Bazley's bounds for two anyons with statistics parameter 2/3 in a trap, with dipolar repulsion

Two anyons in a plane gain the phase exp(iπα), α = 2/3, on exchange, and their wavefunction vanishes at contact. They have H = ½(p₁² + p₂² + r₁² + r₂²) + V in oscillator units, with V = 20/r³ at distance r. E is the second level with relative angular momentum −2 + α and an unexcited centre of mass.

Bounds are rounded outwards (lower ones down, upper ones up). Gaps and other percentages come from the printed numbers.

Write the state as f(r) times the free r^(4/3) exp(−r²/4). On f, H = 10/3 + K + V, and means ⟨…⟩ have the weight r^(11/3) exp(−r²/2). Here Krᵏ = k rᵏ − k(k + 8/3) rᵏ⁻², so Kr² = −28/3 + 2r² and Kr⁴ = −(80/3)r² + 4r⁴. ⟨Krᵏ⟩ = 0 and ⟨r⟩ = μ = √2 Γ(17/6)/Γ(7/3) ≈ 2.048363 give ⟨r⁻³⟩ = (9/55)μ, ⟨r⁻¹⟩ = (3/11)μ, ⟨r²⟩ = 14/3, ⟨r³⟩ = (17/3)μ, ⟨r⁴⟩ = 280/9, ⟨r⁵⟩ = (391/9)μ, ⟨r⁶⟩ = 7280/27, ⟨r⁷⟩ = (11339/27)μ, ⟨r⁸⟩ = 232960/81, ⟨r⁹⟩ = (396865/81)μ and ⟨r¹¹⟩ = (16271465/243)μ.

K has eigenfunctions f₀ = 1, f₁ = 1 − (3/14)r² and f₂ = 1 − (3/7)r² + (9/280)r⁴, at 0, 2 and 4, and ⟨f₁²⟩ = ⟨1 − (3/7)r² + (9/196)r⁴⟩ = 1 − 2 + 10/7 = 3/7 and ⟨f₂²⟩ = ⟨1 − (6/7)r² + (243/980)r⁴ − (27/980)r⁶ + (81/78400)r⁸⟩ = 1 − 4 + 54/7 − 52/7 + 104/35 = 9/35. If P projects on the first n, Schwarz's inequality gives Bazley's V ≥ P(PV⁻¹P)⁻¹P. K plus this smaller operator is an n × n matrix with all other levels untouched, so its levels are lower bounds. V⁻¹ = r³/20 needs
⟨f₀|r³|f₀⟩ = ⟨r³⟩ = (17/3)μ
⟨f₀|r³|f₁⟩ = ⟨r³ − (3/14)r⁵⟩ = (17/3)μ − (391/42)μ = −(51/14)μ
⟨f₁|r³|f₁⟩ = ⟨r³ − (3/7)r⁵ + (9/196)r⁷⟩ = (17/3)μ − (391/21)μ + (11339/588)μ = (1241/196)μ
⟨f₀|r³|f₂⟩ = ⟨r³ − (3/7)r⁵ + (9/280)r⁷⟩ = (17/3)μ − (391/21)μ + (11339/840)μ = (153/280)μ
⟨f₁|r³|f₂⟩ = ⟨r³ − (9/14)r⁵ + (243/1960)r⁷ − (27/3920)r⁹⟩ = (17/3)μ − (391/14)μ + (102051/1960)μ − (11339/336)μ = −(15453/3920)μ
⟨f₂|r³|f₂⟩ = ⟨r³ − (6/7)r⁵ + (243/980)r⁷ − (27/980)r⁹ + (81/78400)r¹¹⟩ = (17/3)μ − (782/21)μ + (102051/980)μ − (11339/84)μ + (464899/6720)μ = (105927/15680)μ.
Normalized, V⁻¹ ≈ [[0.5804, −0.5699, 0.1104], [−0.5699, 1.513, −1.216], [0.1104, −1.216, 2.691]], which is inverted before rounding.
For n = 2, inverting and adding K gives [[2.734, 1.030], [1.030, 3.049]], with second eigenvalue 2.8915 + √(0.1575² + 1.030²) ≈ 3.933 < 4, so E − 10/3 ≥ 3.933.
For n = 3, inverting and adding K gives [[3.3883, 1.8290, 0.6877], [1.8290, 4.0253, 0.8404], [0.6877, 0.8404, 4.7233]], with second eigenvalue 3.979 < 6, so E − 10/3 ≥ 3.979.

From above, ⟨1/r³ − (3/14)/r⟩ = (9/55)μ − (9/154)μ = (81/770)μ and ⟨1/r³ − (3/7)/r + (9/196)r⟩ = (9/55)μ − (9/77)μ + (9/196)μ = (999/10780)μ give the Ritz matrix [[6.7037, 6.5829], [6.5829, 10.8585]], with second eigenvalue 8.7811 + √(2.0774² + 6.5829²) ≈ 15.684. Here are the bounds on E − 10/3, with gaps relative to V's shift of this level, about 2.01.
n | lower | upper | gap
2 | 3.933 | 15.685 | 585%
3 | 3.979 | 4.084 | 5.2%
4 | 3.986 | 4.041 | 2.7%
8 | 4.0021 | 4.0083 | 0.31%
16 | 4.00538 | 4.00562 | 0.012%
32 | 4.0055647 | 4.0055670 | 0.00011%
The last step divides the gap by 0.012/0.00011 ≈ 109, and 63% of the rest is the lower bound's, measured from the middle of the final enclosure. Inner projections and Rayleigh–Ritz on 16 powers of r, odd ones included (90 ms), give 4.005566130 ≤ E − 10/3 ≤ 4.005566178. Altogether 7.338899463 ≤ E ≤ 7.338899512.